Which operators carry a lower bound: 7 electrons in 6 orbitals of the radical [BeH][CH]N with its N–H7 bond stretched to 1.75 Å

The radical CH₄BeN (SMILES [BeH][CH]N), with its N–H7 bond stretched from 1.01 to 1.75 Å. Bond lengths in Å: Be–C 1.66; C–N 1.39. We keep 7 electrons in 6 localized ROHF/6-31G* orbitals of the doublet, and freeze the other 14. Filled in the mean field: 1 = σ(Be–C), 2 = sp(N), 3 = π(C–N). Half filled: 4 = s(H7). Empty: 5 = π*(C–N), 6 = σ*(Be–C).

Let a_p and b_p remove an up and a down electron from orbital p, and E_pq = a_p†a_q + b_p†b_q. Then H = Σ h_pq E_pq + ½ Σ (pq|rs) (E_pq E_rs − δ_qr E_ps) is defined by these rounded integrals, with h_pq = h_qp and (pq|rs) = (qp|rs) = (rs|pq). Any others are set to zero. That can drop small repulsion integrals, apart from their mean field, which we add to h. With that and the rounding, this H is only a model of the active space. Energies are in millihartree.
h11 = −2618, h22 = −3021, h33 = −2691, h44 = −1885, h55 = −2503, h66 = −1625, h12 = 73, h13 = −10, h14 = −15, h15 = −6, h16 = 328, h23 = 19, h24 = 210, h25 = −39, h26 = 38, h34 = −33, h35 = 170, h45 = −70, h46 = −16, h56 = −12
(11|11) = 646, (11|22) = 240, (11|33) = 355, (11|44) = 174, (11|55) = 423, (11|66) = 513, (22|22) = 722, (22|33) = 450, (22|44) = 377, (22|55) = 446, (22|66) = 222, (33|33) = 466, (33|44) = 258, (33|55) = 477, (33|66) = 312, (44|44) = 549, (44|55) = 253, (44|66) = 163, (55|55) = 527, (55|66) = 364, (66|66) = 449
(13|13) = 22, (15|15) = 36, (16|16) = 108, (23|23) = 38, (24|24) = 57, (25|25) = 37, (34|34) = 10, (35|35) = 147, (36|36) = 8, (45|45) = 13, (56|56) = 15
(11|14) = −15, (11|15) = 6, (11|16) = −106, (11|23) = 8, (11|24) = −25, (11|25) = 10, (11|26) = 10, (11|34) = 31, (11|35) = 109, (11|45) = 34, (22|12) = −8, (22|14) = 8, (22|16) = −35, (22|23) = −7, (22|24) = −99, (22|26) = −30, (22|34) = −10, (22|35) = −153, (22|45) = −6, (22|46) = 10, (33|12) = −10, (33|16) = −66, (33|24) = −61, (33|25) = 7, (33|26) = −8, (33|34) = 16, (33|35) = −47, (33|45) = 16, (44|14) = 14, (44|16) = −20, (44|23) = −24, (44|24) = 62, (44|26) = −10, (44|34) = −35, (44|35) = −43, (44|45) = −40, (55|12) = −9, (55|16) = −100, (55|24) = −64, (55|25) = 10, (55|26) = −7, (55|34) = 23, (55|35) = −6, (55|45) = 25, (55|46) = 6, (66|14) = −11, (66|16) = −68, (66|23) = 6, (66|24) = −22, (66|25) = 8, (66|26) = 8, (66|34) = 25, (66|35) = 84, (66|45) = 27
(13|15) = 27, (13|56) = −13, (14|15) = 6, (14|35) = −6, (15|36) = −8, (15|56) = −19, (16|34) = −8, (16|35) = −40, (16|45) = −11, (23|24) = −10, (23|25) = −35, (23|45) = 14, (24|26) = 6, (24|34) = −10, (24|35) = 35, (24|45) = −12, (25|34) = 10, (25|45) = −10, (26|35) = 13, (34|35) = 13, (35|45) = 17, (36|56) = 9

E₀ is the lowest energy of this finite-basis H for 7 electrons with total spin 1/2. ⟨H⟩ is linear in the moments γ_pq = ⟨E_pq⟩ and Γ(pq|rs) = ⟨E_pq E_rs⟩ − δ_qr γ_ps, the spin-free one- and two-electron reduced density matrices (RDMs). As H is real, we can take the state to be real, with γ_pq = γ_qp and Γ(pq|rs) = Γ(rs|pq) = Γ(qp|sr). Minimizing ⟨H⟩ over all values of the moments that meet a chosen set of necessary conditions is a semidefinite program, and gives a lower bound (the variational 2-RDM method, or bootstrap).

Our operators are the excitations E_pq, the triplet excitations M_pq = √6 b_p†a_q, the singlet pairs S_pq = b_q a_p + b_p a_q, the triplet pairs T_pq = √6 a_q a_p, the hole pairs S† and T†, and c_p = √2 a_p and c†. The square roots only clear fractions. Averaging a state over all directions of its spin leaves γ and Γ unchanged, so we always do so, for trial states too. Then γ and Γ determine the averages of our operators' products. Normal ordering gives
⟨E_pq†E_rs⟩ = δ_pr γ_qs + Γ(qp|rs)
⟨M_pq†M_rs⟩ = 3δ_pr γ_qs − Γ(qp|rs) − 2Γ(qs|rp)
⟨S_pq†S_rs⟩ = Γ(pr|qs) + Γ(ps|qr)
⟨T_pq†T_rs⟩ = Γ(pr|qs) − Γ(ps|qr)
For holes, add 2δ_pq w_rs + 2δ_rs w_pq − δ_ps w_rq − δ_rq w_ps to each Γ(pq|rs), where w = δ − γ.

The N-representability conditions that we impose are:
- Sum rules, two for the number of electrons and one for the total spin: R = Σ γ_pp − 7, R_pq = Σ_r Γ(pq|rr) − 6γ_pq and V = Σ Γ(pq|qp) + 12 are zero.
- Box bounds: 0 ≤ γ_pp ≤ 2, 0 ≤ Γ(pp|qq) ≤ 4, and any other γ is within ±1 and Γ within ±2.
- ⟨A†A⟩ ≥ 0 for each single operator A above.
- The square O†O has ⟨O†O⟩ ≥ 0 for every real combination O of the operators in a chosen basis, so that their moment matrix ⟨A†B⟩ is positive semidefinite. It has a block for each type of operator, and the constant 1 counts as type E. Complete blocks give the P (S, T), Q (S†, T†) and G (E, M) conditions.

This H is small enough to diagonalize, so we do that first. To make a trial state, we take the main kets of the exact lowest state, and optimize and round their amplitudes. This trial state, which we don't normalize, gives an upper bound. In its kets, pq creates the singlet pair a_p†b_q† + a_q†b_p†, pp creates a_p†b_p†, and a lone p creates a_p†.
ψ = 200|11 22 33 4⟩ − 42|11 22 55 4⟩ − 13|22 33 66 4⟩ + 8|11 22 55 3⟩ + 6|11 24 33 5⟩ + 6|16 22 35 4⟩ + 5|11 22 33 5⟩ + 5|11 22 44 5⟩ − 5|11 33 55 4⟩ − 5|22 33 55 4⟩ + 4|11 22 35 4⟩ + 4|11 35 44 2⟩ − 3|11 22 44 3⟩ − 3|11 23 44 5⟩ + 3|15 22 36 4⟩ + 3|22 55 66 4⟩ + 2|11 25 33 4⟩ − 2|11 33 55 2⟩ + 2|16 22 33 5⟩ + |11 24 55 3⟩ − |11 26 35 4⟩ − |16 22 44 3⟩ − |16 22 55 4⟩
Its energy is U ≈ −11147.597, and its correlation energy, counted from its first ket, is 48. The orbitals hold 1.99, 2.00, 1.91, 1.00, 0.10 and 0.01 electrons, each rounded separately. By the gap we mean U minus the lower bound, and by a gain or loss a rise or fall of the lower bound. We also use E₀ to judge our progress and decide when to stop.

We start with all 157 operators in the basis. The bound is then −11152.99, and the gap is 5.39. Adding the T1 and T2 conditions as well, ⟨O†O + OO†⟩ ≥ 0 for every cubic O, would leave 1.062. The question is which of our operators the bound needs, if we let the gap grow to a limit of about 20. Choices are made before rounding, and ties or very near ties are broken arbitrarily. Gains, losses and computed bounds follow from the rounded gaps, so a very small gain or loss shows as zero. Moments, matrix entries, weights and other diagnostics are each rounded from unrounded values, so they can disagree in the last digits, or show as zero when small. Numbers are computed in floating point unless they are called proved. Proved bounds are rounded outwards, and the windows between them come from the printed numbers, as do percentages. By the minimizer we mean the optimal moments, taken near their analytic centre if they aren't unique.

Leaving aside the smallest blocks:
block | operators | gap without it | gap with no other block
E | 37 | 76.0 | 62.6
M | 36 | 7.76 | 1575
S | 21 | 6.80 | 4143
S† | 21 | 18.47 | 3710
T | 15 | 5.41 | 9050
T† | 15 | 6.35 | 8678

The dual solution is a certificate: it writes ⟨H⟩ as the bound plus nonnegative terms, such as weighted squares. A term's slack is its value in ψ, so the slacks add up to the gap and show where the bound, or ψ, falls short. In a tight certificate, an operator's square can therefore have a large weight only if the operator nearly annihilates ψ. A certificate's split into squares isn't unique, so squares that we quote in different places can come from different splits.

These are some of the certificate's main squares:
weight | operator | slack
333 | E16 − 0.28 E11 − 0.2 E55 + 0.91 + … | 0.5
276 | E11 + 0.97 E66 + 0.54 E55 − 3.53 + … | 0.6
150 | E35 − 0.43 E22 − 0.37 E33 + 1.56 + … | 0.6
94 | S11† − 0.22 S16† + 0.15 S33† + 0.15 S35† + … | 0.2
39 | E55 + 0.98 E22 + 0.97 E33 − 3.91 + … | 0.2
27 | S55 − 0.34 S16 + 0.29 S35 + 0.28 S66 + … | 0.2
15 | S33† + 0.36 S16† + 0.21 S55† − 0.21 S35† + … | 0.02
Since E16 takes an electron from the nearly empty σ*(Be–C), it nearly annihilates ψ, and its square averages to only 0.013 there.
The sum E11 + E66 counts the electrons in σ(Be–C) and σ*(Be–C) together, and that number fluctuates much less than its parts: its variance is 0.0025 in ψ, against 0.022 for E11 alone.
Since S11† puts an electron into the nearly full σ(Be–C), it nearly annihilates ψ, and its square averages to only 0.019 there.

Losses from leaving out sum rules instead: the R_pp → 0.00; the other R_pq → 0.00; the spin rules → 0.14; all but R → 0.19.

We first remove the whole of blocks T, c and c†, which leaves a gap of 5.41. We then try removing each operator in turn, and drop E12, E44, M22, M41, M64, S14, S15, S25, S26, S36, S46, T12†, T14† and T26†, which add little. That leaves a gap of 5.50. From here we remove one operator at a time. Removing an operator is like adding an infinite ε to its diagonal entry in the moment matrix. As ε grows, the bound falls at the rate Z, the operator's diagonal entry in the certificate's Gram matrix. But Z shrinks as other operators take over, at first over the range r = −Z/(dZ/dε). So Zr is a rough guide to the loss. It is usually too low, and far too low if the others can't take over fully. One extra solve gives Z and r for every operator, from the interior-point solver's Hessian on the central path at a barrier weight of gap/200. The first time, we try every removal by solving again. After that we try the four with the least Zr, five at random, and those that lost least when last tried. We take the one that loses least, and the tables show it with a random sample of the others that we tried.

Next we remove these, with the gap after each: M12 → 5.51; S12 → 5.51; M13 → 5.52; M62 → 5.54; S23 → 5.55; M65 → 5.56; M21 → 5.57; M42 → 5.59; S13 → 5.60; S56 → 5.62; T46† → 5.64; M54 → 5.65; M31 → 5.67; M14 → 5.70; M51 → 5.72; E63 → 5.75; M45 → 5.78; E64 → 5.82; E32 → 5.87; M15 → 5.93; M63 → 5.97; M44 → 6.01; M43 → 6.02; M52 → 6.07; M56 → 6.13; M36 → 6.20; S36† → 6.27; M34 → 6.35; M25 → 6.44.

With 87 operators left, the gap is 6.44. We try 10 removals, and show 6.
operator | Z | r | Zr | loss
E23 | 8.7 | 0.013 | 0.11 | 0.35
E42 | 1.1 | 0.86 | 0.95 | 1.51
S35 | 4.0 | 0.027 | 0.11 | 0.09
S44 | 15 | 0.010 | 0.15 | 0.59
T23† | 47 | 0.034 | 1.6 | 0.76
T36† | 0.52 | 0.16 | 0.083 | 0.08
We remove T36†, which puts a triplet pair into π(C–N) and σ*(Be–C).
The new minimizer has γ45 = 0.055 (0.029 in ψ; coefficient −140 in ⟨H⟩, counting every term with this moment) and γ55 = 0.113 (0.097 in ψ). For A = T25†, B = T24†, C = T15† and D = T36†,
⟨A†A⟩ = 6 − 3γ22 − 3γ55 + Γ(22|55) − Γ(25|52) = 0.0070
⟨A†B⟩ = −3γ45 + Γ(22|45) − Γ(24|52) = −0.0024, ⟨B†B⟩ = 6 − 3γ22 − 3γ44 + Γ(22|44) − Γ(24|42) = 0.0033
⟨A†C⟩ = −3γ12 + Γ(12|55) − Γ(15|52) = 0.0039, ⟨B†C⟩ = Γ(12|54) − Γ(14|52) = −0.0009, ⟨C†C⟩ = 6 − 3γ11 − 3γ55 + Γ(11|55) − Γ(15|51) = 0.021
⟨A†D⟩ = Γ(23|56) − Γ(26|53) = −0.023, ⟨B†D⟩ = Γ(23|46) − Γ(26|43) = −0.015, ⟨C†D⟩ = Γ(13|56) − Γ(16|53) = 0.057, ⟨D†D⟩ = 6 − 3γ33 − 3γ66 + Γ(33|66) − Γ(36|63) = 0.286
So O = A + 0.8B − 0.7C + 0.3D has ⟨O†O⟩ = −0.0081, against 0.022 in ψ.

With 86 operators left, the gap is 6.52. We try 10 removals, and show 8.
operator | Z | r | Zr | loss
E23 | 9.4 | 0.014 | 0.13 | 0.39
E25 | 8.6 | 0.010 | 0.086 | 0.47
M32 | 0.37 | 0.15 | 0.056 | 0.09
M35 | 2.6 | 0.033 | 0.086 | 0.43
M61 | 0.34 | 1.5 | 0.51 | 0.75
S16 | 13 | 0.0055 | 0.072 | 0.12
S35 | 4.2 | 0.027 | 0.11 | 0.11
S26† | 3.1 | 0.021 | 0.065 | 0.37
We remove M32, which moves an electron from sp(N) to π(C–N) and flips its spin.
The new minimizer has Γ(23|26) = 0.017 (0.000 in ψ; coefficient 0 in ⟨H⟩) and Γ(23|23) = 0.019 (0.010 in ψ; coefficient 38 in ⟨H⟩). For A = M26, B = M23 and C = M32,
⟨A†A⟩ = 3γ66 − 2Γ(22|66) − Γ(26|62) = 0.007
⟨A†B⟩ = 3γ36 − 2Γ(22|36) − Γ(23|62) = 0.001, ⟨B†B⟩ = 3γ33 − 2Γ(22|33) − Γ(23|32) = 0.019
⟨A†C⟩ = −3Γ(23|26) = −0.052, ⟨B†C⟩ = −3Γ(23|23) = −0.056, ⟨C†C⟩ = 3γ22 − 2Γ(22|33) − Γ(23|32) = 0.29
So O = A + 0.6B + 0.3C has ⟨O†O⟩ = −0.010, against 0.017 in ψ.

Next we remove these, with the gap after each: M23 → 6.69; M24 → 6.76; M26 → 6.85; S35 → 6.95; S16 → 7.03; S24 → 7.15; S22 → 7.32.

With 78 operators left, the gap is 7.32. We try 13 removals, and show 8.
operator | Z | r | Zr | loss
E55 | 147 | 0.0076 | 1.1 | 62.8
M16 | 31 | 0.014 | 0.43 | 1.29
M35 | 3.4 | 0.032 | 0.11 | 0.52
S34 | 0.30 | 0.66 | 0.20 | 0.36
S12† | 5.1 | 0.021 | 0.11 | 0.55
S14† | 4.9 | 0.022 | 0.11 | 0.23
S16† | 14 | 0.0079 | 0.11 | 0.21
S46† | 0.083 | 1.1 | 0.091 | 0.40
We remove S16†, which puts a singlet pair into σ(Be–C) and σ*(Be–C). That makes the constant matter more: its loss rises from 5.52 to 7.93.
The new minimizer has Γ(12|62) = −0.050 (0.00 in ψ; coefficient 0 in ⟨H⟩), γ11 = 1.98, γ22 = 1.987, γ66 = 0.02, Γ(11|66) = 0.00, Γ(16|61) = 0.00 and Γ(22|22) = 1.979. For O = S16† + S22†,
⟨O†O⟩ = [2 − γ11 − γ66 + Γ(11|66) + Γ(16|61)] + [4 − 4γ22 + 2Γ(22|22)] + 4Γ(12|62) = 0.000 + 0.010 − 0.200 = −0.190, against 0.008 in ψ.

Next we remove these, with the gap after each: S14† → 7.73; T56† → 7.95; T34† → 8.16; E41 → 8.41; S34 → 8.69; S45 → 9.01.

With 71 operators left, the gap is 9.01. We try 11 removals, and show 5.
operator | Z | r | Zr | loss
1 | 5915 | 0.0010 | 5.9 | 50.9
E35 | 183 | 0.27 | 49 | 91.4
M46 | 5.6 | 0.035 | 0.20 | 0.32
S44 | 4.4 | 0.016 | 0.070 | 0.52
S12† | 5.5 | 0.018 | 0.10 | 0.39
We remove M46, which moves an electron from σ*(Be–C) to s(H7) and flips its spin.
The new minimizer has Γ(33|46) = 0.049 (0.00 in ψ; coefficient 0 in ⟨H⟩), Γ(44|66) = 0.026 (0.011 in ψ), γ33 = 1.896, γ66 = 0.017, Γ(33|33) = 1.888, Γ(34|63) = 0.003 and Γ(46|64) = −0.001. For O = M46 + 0.8 M33,
⟨O†O⟩ = [3γ66 − 2Γ(44|66) − Γ(46|64)] + 0.64[3γ33 − 3Γ(33|33)] − 1.6[Γ(33|46) + 2Γ(34|63)] = 0.000 + 0.015 − 0.088 = −0.073, against 0.031 in ψ.

With 70 operators left, the gap is 9.33. We try 11 removals, and show 6.
operator | Z | r | Zr | loss
E21 | 8.3 | 0.028 | 0.23 | 0.31
E51 | 0.24 | 1.2 | 0.29 | 0.37
E56 | 36 | 0.035 | 1.3 | 20.05
S44 | 5.1 | 0.015 | 0.077 | 0.55
S12† | 6.2 | 0.018 | 0.11 | 0.34
S26† | 3.3 | 0.028 | 0.092 | 0.39
We remove E21, which moves an electron from σ(Be–C) to sp(N).
The new minimizer has Γ(12|33) = −0.027 (0.000 in ψ; coefficient −20 in ⟨H⟩) and Γ(12|55) = −0.019 (0.000 in ψ; coefficient −18 in ⟨H⟩). For A = E21, B = E11, C = E33 and D = E55,
⟨A†A⟩ = γ11 + Γ(12|21) = 0
⟨A†B⟩ = Γ(11|12) = −0.010, ⟨B†B⟩ = γ11 + Γ(11|11) = 3.96
⟨A†C⟩ = Γ(12|33) = −0.027, ⟨B†C⟩ = Γ(11|33) = 3.773, ⟨C†C⟩ = γ33 + Γ(33|33) = 3.78
⟨A†D⟩ = Γ(12|55) = −0.019, ⟨B†D⟩ = Γ(11|55) = 0.225, ⟨C†D⟩ = Γ(33|55) = 0.055, ⟨D†D⟩ = γ55 + Γ(55|55) = 0.22
So O = A − 0.3B + 0.3C + 0.3D has ⟨O†O⟩ = −0.015, against 0.0080 in ψ.

With 69 operators left, the gap is 9.64. We try 11 removals, and show 8.
operator | Z | r | Zr | loss
E16 | 271 | 0.061 | 17 | 56.1
E31 | 6.8 | 0.072 | 0.49 | 0.80
M35 | 3.8 | 0.035 | 0.13 | 0.52
S11 | 0.24 | 0.84 | 0.20 | 0.29
S12† | 9.2 | 0.016 | 0.15 | 32.3
S26† | 3.3 | 0.032 | 0.11 | 0.42
S46† | 0.10 | 1.1 | 0.11 | 0.37
S56† | 0.17 | 1.1 | 0.19 | 0.37
We remove S11, which takes a singlet pair from σ(Be–C).
The new minimizer has Γ(16|16) = −0.169 (−0.13 in ψ; coefficient 108 in ⟨H⟩), Γ(15|15) = −0.083 (−0.05 in ψ; coefficient 36 in ⟨H⟩), Γ(36|36) = −0.017 (−0.001 in ψ; coefficient 8 in ⟨H⟩), Γ(11|11) = 1.98, Γ(13|13) = 0.02, Γ(33|33) = 1.89, Γ(35|35) = −0.410, Γ(55|55) = 0.090, Γ(56|56) = −0.0001 and Γ(66|66) = 0.013. For O = S55 + S66 + 0.2 S33 + 0.1 S11,
⟨O†O⟩ = 2Γ(55|55) + 2Γ(66|66) + 0.08Γ(33|33) + 0.02Γ(11|11) + 4Γ(56|56) + 0.8Γ(35|35) + 0.4Γ(15|15) + 0.8Γ(36|36) + 0.4Γ(16|16) + 0.08Γ(13|13) = 0.397 (diagonal) − 0.441 (cross terms) = −0.044, against 0.011 in ψ.

Next we remove these, with the gap after each: S66 → 10.17; E51 → 10.52.

With 66 operators left, the gap is 10.52. We try 9 removals, and show 8.
operator | Z | r | Zr | loss
M55 | 0.89 | 0.18 | 0.16 | 0.22
S44 | 5.6 | 0.015 | 0.084 | 0.55
S26† | 3.2 | 0.034 | 0.11 | 0.43
S46† | 0.10 | 1.1 | 0.11 | 0.35
T15† | 6.4 | 0.078 | 0.50 | 0.93
T16† | 6.5 | 0.018 | 0.12 | 0.11
T25† | 41 | 0.052 | 2.1 | 1.49
T45† | 0.20 | 1.9 | 0.38 | 0.54
We remove T16†, which puts a triplet pair into σ(Be–C) and σ*(Be–C).
The new minimizer has Γ(22|44) = 1.965 (1.994 in ψ) and Γ(14|62) = −0.015 (0.000 in ψ; coefficient 0 in ⟨H⟩). For A = T24† and B = T16†,
⟨A†A⟩ = 6 − 3γ22 − 3γ44 + Γ(22|44) − Γ(24|42) = 0.002
⟨A†B⟩ = Γ(12|64) − Γ(14|62) = 0.015, ⟨B†B⟩ = 6 − 3γ11 − 3γ66 + Γ(11|66) − Γ(16|61) = 0.007
So O = A − 0.9B has ⟨O†O⟩ = −0.019, against 0.0064 in ψ.

Next we remove these, with the gap after each: M55 → 10.90; M66 → 11.12; S46† → 11.39; S44 → 11.87; S26† → 12.34; S56† → 12.81.

With 59 operators left, the gap is 12.81. We try 10 removals, and show 6.
operator | Z | r | Zr | loss
E22 | 137 | 0.018 | 2.5 | 205.9
E35 | 177 | 0.31 | 55 | 122.9
M53 | 0.43 | 1.7 | 0.73 | 7.63
S12† | 11 | 0.017 | 0.19 | 32.4
S13† | 14 | 0.017 | 0.24 | 0.24
T45† | 0.20 | 1.9 | 0.38 | 0.57
We remove S13†, which puts a singlet pair into σ(Be–C) and π(C–N).
The new minimizer has Γ(14|34) = −0.050 (0.00 in ψ; coefficient 0 in ⟨H⟩), γ11 = 1.98, γ33 = 1.89, γ44 = 0.991, Γ(11|33) = 3.75, Γ(13|31) = −1.88 and Γ(44|44) = 0.002. For O = S13† + 0.8 S44†,
⟨O†O⟩ = [2 − γ11 − γ33 + Γ(11|33) + Γ(13|31)] + 0.64[4 − 4γ44 + 2Γ(44|44)] + 3.2Γ(14|34) = 0.000 + 0.026 − 0.160 = −0.134, against 0.010 in ψ.

Next we remove these, with the gap after each: E52 → 13.40; M33 → 13.83; T45† → 14.28.

With 55 operators left, the gap is 14.28. We try 9 removals, and show 7.
operator | Z | r | Zr | loss
E16 | 224 | 0.090 | 20 | 104.3
E31 | 5.6 | 0.085 | 0.48 | 0.75
E33 | 171 | 0.023 | 3.9 | 263.1
M35 | 3.9 | 0.075 | 0.29 | 1.07
T13† | 13 | 0.028 | 0.36 | 42.1
T24† | 30 | 0.0056 | 0.17 | 0.33
T35† | 19 | 0.012 | 0.23 | 0.61
We remove T24†, which puts a triplet pair into sp(N) and s(H7).
The new minimizer has γ55 = 0.14 (0.10 in ψ) and Γ(23|45) = −0.028 (−0.002 in ψ; coefficient 28 in ⟨H⟩). For A = T24† and B = T35†,
⟨A†A⟩ = 6 − 3γ22 − 3γ44 + Γ(22|44) − Γ(24|42) = 0
⟨A†B⟩ = Γ(23|45) − Γ(25|43) = −0.043, ⟨B†B⟩ = 6 − 3γ33 − 3γ55 + Γ(33|55) − Γ(35|53) = 0.00
So O = A + B has ⟨O†O⟩ = −0.086, against 0.0040 in ψ.

With 54 operators left, the gap is 14.61. We try 11 removals, and show 9.
operator | Z | r | Zr | loss
E13 | 57 | 0.070 | 4.0 | 44.7
E43 | 0.49 | 1.3 | 0.64 | 3.84
E56 | 33 | 0.11 | 3.6 | 136.0
M11 | 22 | 0.017 | 0.37 | 0.21
S23† | 79 | 0.12 | 9.5 | 8.11
S44† | 18 | 0.041 | 0.74 | 8.35
T13† | 13 | 0.029 | 0.38 | 42.0
T23† | 34 | 0.038 | 1.3 | 42.5
T35† | 18 | 0.012 | 0.22 | 0.35
We remove M11, which flips the spin in σ(Be–C). That makes E16 matter more: its loss rises from 105.6 to 184.5.
The new minimizer has Γ(11|16) = 0.04 (0.00 in ψ; coefficient −212 in ⟨H⟩) and γ11 = 1.979 (1.988 in ψ). For A = M11, B = M16 and C = M35,
⟨A†A⟩ = 3γ11 − 3Γ(11|11) = 0
⟨A†B⟩ = 3γ16 − 3Γ(11|16) = −0.014, ⟨B†B⟩ = 3γ66 − 2Γ(11|66) − Γ(16|61) = 0.054
⟨A†C⟩ = −Γ(11|35) − 2Γ(13|51) = −0.015, ⟨B†C⟩ = −2Γ(13|56) − Γ(16|53) = −0.07, ⟨C†C⟩ = 3γ55 − 2Γ(33|55) − Γ(35|53) = 0.30
So O = A + 0.4B + 0.1C has ⟨O†O⟩ = −0.0082, against 0.013 in ψ.

Next we remove T35†, which leaves a gap of 15.14.

With 52 operators left, the gap is 15.14. We try 14 removals, and show 8.
operator | Z | r | Zr | loss
E13 | 57 | 0.056 | 3.2 | 49.8
E16 | 227 | 0.094 | 21 | 186.1
E25 | 27 | 0.050 | 1.4 | 32.4
E56 | 33 | 0.11 | 3.6 | 136.3
S33 | 0.68 | 1.1 | 0.75 | 0.52
S55 | 13 | 0.13 | 1.7 | 0.52
S11† | 79 | 0.065 | 5.1 | 95.2
T25† | 24 | 0.10 | 2.4 | 35.6
We remove S33, which takes a singlet pair from π(C–N). That makes M35 matter more: its loss rises from 0.90 to 1.65.
The new minimizer has Γ(55|55) = 0.065 (0.089 in ψ), Γ(33|33) = 1.89 and Γ(35|35) = −0.411. For O = S55 + 0.2 S33,
⟨O†O⟩ = 2Γ(55|55) + 0.08Γ(33|33) + 0.8Γ(35|35) = 0.130 + 0.151 − 0.329 = −0.048, against 0.012 in ψ.

Next we remove these, with the gap after each: S55 → 15.66; M35 → 17.31; E31 → 19.27.

Every removal that we try now would take the gap past our limit, so we stop. A check of all the removals shows that the cheapest, of M61, would raise it to 21.68. We end with these 48 operators, for which the bound is −11166.87 and the gap is 19.27:
Block E: all but E12, E21, E31, E32, E41, E44, E51, E52, E63 and E64
Block M: M16, M53, M61
Block S†: all but S13†, S14†, S16†, S26†, S36†, S46† and S56†
Block T†: T13†, T15†, T23†, T25†

Losses don't add. Two operators that can stand in for each other lose more together than the sum, and two that need each other lose less. We try a random 40 of the 763 pairs that share an orbital or a block. These are the three that lose most relative to the sum, the two that lose least, and two more at random:
A | B | without A | without B | without both
E13 | S35† | 169.1 | 253.8 | 422
E15 | S45† | 233.3 | 28.2 | 260.8
E23 | E24 | 49.8 | 17.6 | 130.8
E24 | S23† | 17.6 | 9.16 | 73.4
E42 | S44† | 2.75 | 8.33 | 119.6
M53 | M61 | 31.0 | 2.41 | 31.7
S23† | S24† | 9.16 | 5.39 | 12.8

The sum-of-squares certificate for the conditions that we chose, rounded to rational numbers and verified in exact arithmetic, proves E₀ ≥ −11166.87. These are some of its main squares:
weight | operator | slack
381 | E11 + 0.95 E66 + 0.67 E55 − 4.06 + … | 1.3
251 | E16 + 0.12 E66 − 0.09 E55 − 0.18 + … | 1.0
126 | E35 − 0.57 E22 + 0.47 E24 + 1.98 + … | 1.8
88 | S11† + 0.15 S35† + 0.1 S55† + 0.09 S66† + … | 1.5
83 | E55 + 0.77 E33 + 0.65 E22 − 2.87 + … | 1.2
62 | S33† + 0.23 S55† − 0.16 S35† + 0.05 S45† + … | 0.3
The sum E11 + E66 counts the electrons in σ(Be–C) and σ*(Be–C) together, and that number fluctuates much less than its parts: its variance is 0.0025 in ψ, against 0.020 for E66 alone.

With the trial state, we have proved −11166.87 ≤ E₀ ≤ −11147.59, a window of 19.28, or 40% of ψ's correlation energy. Our earlier diagonalization gave E₀ ≈ −11148.26, so the lower bound is off by 18.61 and the upper by 0.67.